Spectral gap of a quantum graph with 14 vertices and 21 wires

The wires are BC, BE, CK, FI, HK, IJ of length 1; AB, AD, AL, DK, EG, HI, IM, JL of length 2; CG, EF, JM of length 3; CD, EH, FL, GN of length 4. The Hamiltonian is −d²/dx², with ψ continuous and outgoing slopes that add up to zero at each vertex, so λ₁ = 0. Bound the gap λ₂. Does deleting a wire raise it or lower it?

Bounds are rounded outwards (lower ones down, upper ones up). Percentages and ratios come from the printed bounds.

Cutting GN disconnects the graph, so rearrangement compares it only with an interval of the same length 47 (Nicaise): λ₂ ≥ π²/2209 ≥ 0.00446.

From above, take ψ linear on each wire, with A = −1, B = 1, C = 2, D = 0, E = 2, F = −3, G = 6, H = −1, I = −4, J = −5, K = 1, L = −4, M = −5, N = 12.

wire | ℓ | ∫ψ′² | ∫ψ | ∫ψ²
AB | 2 | 2 | 0 | 2/3
AD | 2 | 1/2 | −1 | 2/3
AL | 2 | 9/2 | −5 | 14
BC | 1 | 1 | 3/2 | 7/3
BE | 1 | 1 | 3/2 | 7/3
CD | 4 | 1 | 4 | 16/3
CG | 3 | 16/3 | 12 | 52
CK | 1 | 1 | 3/2 | 7/3
DK | 2 | 1/2 | 1 | 2/3
EF | 3 | 25/3 | −3/2 | 7
EG | 2 | 8 | 8 | 104/3
EH | 4 | 9/4 | 2 | 4
FI | 1 | 1 | −7/2 | 37/3
FL | 4 | 1/4 | −14 | 148/3
GN | 4 | 9 | 36 | 336
HI | 2 | 9/2 | −5 | 14
HK | 1 | 4 | 0 | 1/3
IJ | 1 | 1 | −9/2 | 61/3
IM | 2 | 1/2 | −9 | 122/3
JL | 2 | 1/2 | −9 | 122/3
JM | 3 | 0 | −15 | 75
all | 47 | 337/6 | 0 | 2144/3

Its mean is zero, so λ₂ ≤ (337/6)/(2144/3) = 337/4288 ≤ 0.07860.

On all such functions, ∫ψ′² − 0.075∫ψ² has the diagonal (1.35, 2.4, 2.358, 1.05, 1.833, 1.383, 0.8583, 1.575, 2.85, 1.683, 2.4, 1.05, 0.7083, 0.15) and the off-diagonals −1.0125 for ℓ = 1, −0.525 for ℓ = 2, −0.3708 for ℓ = 3 and −0.3 for ℓ = 4. Of its pivots 1.35, 2.20, 1.89, 0.745, 1.20, 1.27, 0.410, 1.42, 1.67, 1.07, −1.86, 0.957, 0.323, 0.0016, one is negative, so these functions' gap exceeds 0.075. The rest of a general ψ vanishes at the vertices, adds its energy without a cross term, and costs at least π²/16. By Cauchy–Schwarz, 1/λ₂ ≤ 1/0.075 + 16/π², so λ₂ ≥ 0.06686. Dividing the wires into equal elements, the same two arguments give:

length | nodes | lower | upper | width/upper | time
1 | 40 | 0.07016 | 0.07067 | 0.72% | 4 ms
1/2 | 87 | 0.07023 | 0.07036 | 0.18% | 8 ms
1/4 | 181 | 0.070247 | 0.070280 | 0.047% | 30 ms
1/8 | 369 | 0.0702519 | 0.0702599 | 0.011% | 90 ms

On a wire of length ℓ, a solution of energy k² is fixed by its end values, which allows an exact count. The number of levels below k² is Σ⌊kℓ/π⌋ plus the number of negative Gaussian pivots of the vertex matrix with diagonal Σ cot kℓ and off-diagonals −1/sin kℓ.

Here every kℓ is below π, so only the pivots count.

k | pivots, A to N | count
0.26505 | 5.12, 8.31, 7.16, 2.83, 4.57, 4.80, 1.57, 5.36, 6.36, 4.08, −6.66, 3.66, 1.26, 3.9×10⁻⁵ | 1
0.26506 | 5.12, 8.31, 7.16, 2.82, 4.57, 4.79, 1.57, 5.36, 6.36, 4.08, −6.66, 3.66, 1.26, −7.0×10⁻⁵ | 2

The count alone gives 0.0702515 ≤ λ₂ ≤ 0.0702569, and its lower bound is 16 times the first one. The elements' best lower bound is sharper, so in all 0.0702519 ≤ λ₂ ≤ 0.0702569.

Deleting a wire removes both a connection and some length. The same count is repeated for each wire that lies on a loop.

deleted | trial ψ at its vertices | new λ₂ ≥ | new λ₂ ≤ | change of midpoint
EF | 2, −3 | 0.054379 | 0.054380 | −23%
CG | 2, 6 | 0.058387 | 0.058388 | −17%
EG | 2, 6 | 0.045204 | 0.045206 | −36%
AL | −1, −4 | 0.051993 | 0.051994 | −26%
EH | 2, −1 | 0.068154 | 0.068155 | −3.0%
HI | −1, −4 | 0.051333 | 0.051335 | −27%
AB | −1, 1 | 0.063873 | 0.063874 | −9.1%
CD | 2, 0 | 0.069627 | 0.069628 | −0.89%
HK | −1, 1 | 0.059306 | 0.059307 | −16%
AD | −1, 0 | 0.067405 | 0.067406 | −4.1%
BC | 1, 2 | 0.069202 | 0.069203 | −1.5%
BE | 1, 2 | 0.069226 | 0.069227 | −1.5%
CK | 2, 1 | 0.063948 | 0.063949 | −9.0%
DK | 0, 1 | 0.070197 | 0.070198 | −0.08%
FI | −3, −4 | 0.067381 | 0.067382 | −4.1%
FL | −3, −4 | 0.074981 | 0.074982 | +6.7%
IJ | −4, −5 | 0.069223 | 0.069224 | −1.5%
IM | −4, −5 | 0.071696 | 0.071698 | +2.1%
JL | −5, −4 | 0.070847 | 0.070849 | +0.84%
JM | −5, −5 | 0.076658 | 0.076659 | +9.1%

Among these, the largest rise is 9.1%, for JM, and the largest fall is 36%, for EG.